Frustrated array of π junctions on the breathing pyrochlore lattice: moment bootstrap

On the infinite breathing pyrochlore lattice (up and down tetrahedra share corners), each site has a phase θ and an integer charge n = −i∂/∂θ. A site has 3 up bonds and 3 down bonds. With θ_ij = θ_i − θ_j,
H = ½ Σ n_i² + ½ Σ_up cos θ_ij + Σ_down cos θ_ij.
Bound the ground-state energy per site, e.

Bounds and proved ranges are rounded outwards (lower ends down, upper ends up). Gaps come from the rounded bounds.

A first lower bound is an uncertainty relation. Let C + iS = −½ Σ_up exp i(θ − θ_j) − Σ_down exp i(θ − θ_j) around a site, so that C² + S² ≤ 81/4. For A = n − i(1/3)S, A†A ≥ 0 reads n² ≥ (1/3)C − (1/9)S². A site's energy is at least ½n² − ½C ≥ (1/18)C² − (1/3)C − 9/8, so e ≥ −13/8.

Trial states give the upper bounds −0.207 from a mean-field product with |⟨exp iθ⟩| = 0.76; −0.274 from a product of clusters of 4 sites.

The bootstrap works with the moments of a large periodic lattice's ground state, which stays a ground state when averaged over the space group, complex conjugation, the global phase and (θ, n) → (−θ, −n). Let 1 be a neighbour of site 0 across an up bond and 2 be a neighbour across a down bond, with a prime for another such neighbour, and average over the choices. Products are Weyl-ordered. Then
e = ½⟨n²⟩ + ¾⟨cos(θ₀ − θ₁)⟩ + (3/2)⟨cos(θ₀ − θ₂)⟩.
Minimizing this under constraints that the ground state obeys gives a lower bound. For any operators O, the matrix ⟨O†O′⟩ is positive (positivity), and ⟨[H, O]⟩ = 0 (stationarity). As no O can lower the energy, the matrix G(O, O′) = ½⟨O†[H, O′] + O′†[H, O]⟩ is positive too (stability). For example,
⟨[H, n₀ exp i(θ₀ − θ₁)]⟩ = 1/4 + ½⟨cos(θ₁ − θ₁′)⟩ + (3/2)⟨cos(θ₁ − θ₂)⟩ − ⟨n₀n₁ cos(θ₀ − θ₁)⟩ + ⟨n₀² cos(θ₀ − θ₁)⟩ − ¼⟨cos(2θ₀ − 2θ₁)⟩ − ½⟨cos(2θ₀ − θ₁ − θ₁′)⟩ − (3/2)⟨cos(2θ₀ − θ₁ − θ₂)⟩ = 0
⟨[H, n₀ exp i(θ₀ − θ₂)]⟩ = 1/2 + ¾⟨cos(θ₁ − θ₂)⟩ + ⟨cos(θ₂ − θ₂′)⟩ − ⟨n₀n₂ cos(θ₀ − θ₂)⟩ + ⟨n₀² cos(θ₀ − θ₂)⟩ − ½⟨cos(2θ₀ − 2θ₂)⟩ − ¾⟨cos(2θ₀ − θ₁ − θ₂)⟩ − ⟨cos(2θ₀ − θ₂ − θ₂′)⟩ = 0
G(n, n) = −¾⟨cos(θ₀ − θ₁)⟩ − (3/2)⟨cos(θ₀ − θ₂)⟩
G(exp(iθ), exp(iθ)) = 1/2
G(n exp(iθ), n exp(iθ)) = 1/8 + (3/2)⟨n²⟩ − ¾⟨cos(θ₀ − θ₁)⟩ − (3/2)⟨cos(θ₀ − θ₂)⟩
G(exp(iθ), n exp(iθ)) = 1/4 + ⟨n²⟩

The first rung is positivity for the operators 1, n₀, and n_j and exp ±iθ_0j for the 6 neighbours j of site 0. Later rungs add stationarity and stability, which grow with the moments in use, and these groups of operators (not counting any that the first rung has):
phases (25 operators): exp iθ within two steps
far (66 operators): n and exp iθ_ij on bonds with an end within one step
two-step (66 operators): exp iθ_ik for two-step paths ijk that contain site 0
doubles (12 operators): exp 2iθ_ij on bonds at site 0
kicks (38 operators): exp iθ_i times 1, n_i, n_j or exp iθ_ij on the same bonds
currents (24 operators): n_i exp ±iθ_ij there
Each dual certificate is checked in interval arithmetic. Its residual is controlled by a priori bounds from ⟨n²⟩ ≤ 4.6, which holds because e is at most the energy of n = 0.

Each row keeps the earlier constraints. Where there was a choice, the first column shows the gap that each candidate would leave, and the best was taken. Gaps to −0.274 are relative to the best trial state's gain over the state n = 0, which is 0.274.
gap if added | added | moments | largest matrix | e ≥ | gap | seconds (other candidates excluded)
– | first rung | 15 | 20 | −0.481 | 76% | 0.01
phases 76%, far 73%, two-step 60%, doubles 76%, kicks 47%, currents 49%, stationarity 76%, stability 76% | kicks | 53 | 38 | −0.404 | 47% | 0.03
phases 47%, far 47%, two-step 47%, doubles 47%, currents 47%, stationarity 47%, stability 47% | stationarity | 53 | 38 | −0.404 | 47% | 0.02
phases 47%, far 47%, two-step 47%, doubles 47%, currents 46%, stability 47% | currents | 71 | 44 | −0.400 | 46% | 0.04
phases 46%, far 45%, two-step 44%, doubles 44%, stability 44% | doubles | 77 | 56 | −0.394 | 44% | 0.05
phases 44%, far 43%, two-step 43%, stability 42% | stability | 348 | 56 | −0.389 | 42% | 0.3
phases 41%, far 41%, two-step 41% | two-step | 703 | 122 | −0.385 | 41% | 1
phases 41%, far 41% | phases | 864 | 122 | −0.385 | 41% | 2
– | far | 1292 | 176 | −0.384 | 40% | 5
The last rung has 135 stationarity equations. Its gap is 45% without currents, 42% without stability, 42% without doubles, 41% without stationarity, 41% without two-step, 41% without far, 41% without phases and 41% without kicks.

Some optimal moments of the first and last rungs follow. They are uncertified, and quantities at an optimum use their unrounded values. Extremizing a moment on the last rung, with the energy held below the best trial state's, proves a range for it. A dash marks a first-rung moment that isn't in e, or a range that wasn't calculated.
moment | first rung | last rung | proved range
⟨n²⟩ | 0.22 | 0.30 | 0.15 to 0.59
⟨cos(θ₀ − θ₁)⟩ | −0.26 | −0.22 | −0.25 to −0.05
⟨cos(θ₀ − θ₂)⟩ | −0.262 | −0.243 | −0.257 to −0.157
⟨n₀n₁⟩ | – | −0.034 | –
⟨cos(2θ₀ − 2θ₁)⟩ | – | 0.114 | –
At the last optimum, G(exp(iθ), n exp(iθ))² ≤ G(exp(iθ), exp(iθ)) G(n exp(iθ), n exp(iθ)) reads 0.546² ≤ 0.500 × 1.10. In all, −0.384 ≤ e ≤ −0.274. Fitted to the last rung's moments, the operator A ≈ n₀ + 0.31i Σ_up sin θ_0j + 0.47i Σ_down sin θ_0j − 0.029i Σ_up sin 2θ_0j − 0.032i Σ_down sin 2θ_0j has ⟨A†A⟩ = 0.0014 before rounding, against 0.30 for its first term alone, so its square is a nearly tight constraint.

With kicks, stationarity, currents, doubles and stability added, at other Josephson couplings:
factor | e ≥ | trial state's e | ⟨n²⟩
1/4 | −0.046 | −0.030 | 0.037 to 0.133
1/2 | −0.143 | −0.091 | 0.07 to 0.32
2 | −0.96 | −0.79 | 0.31 to 0.84
4 | −2.20 | −1.93 | 0.55 to 1.17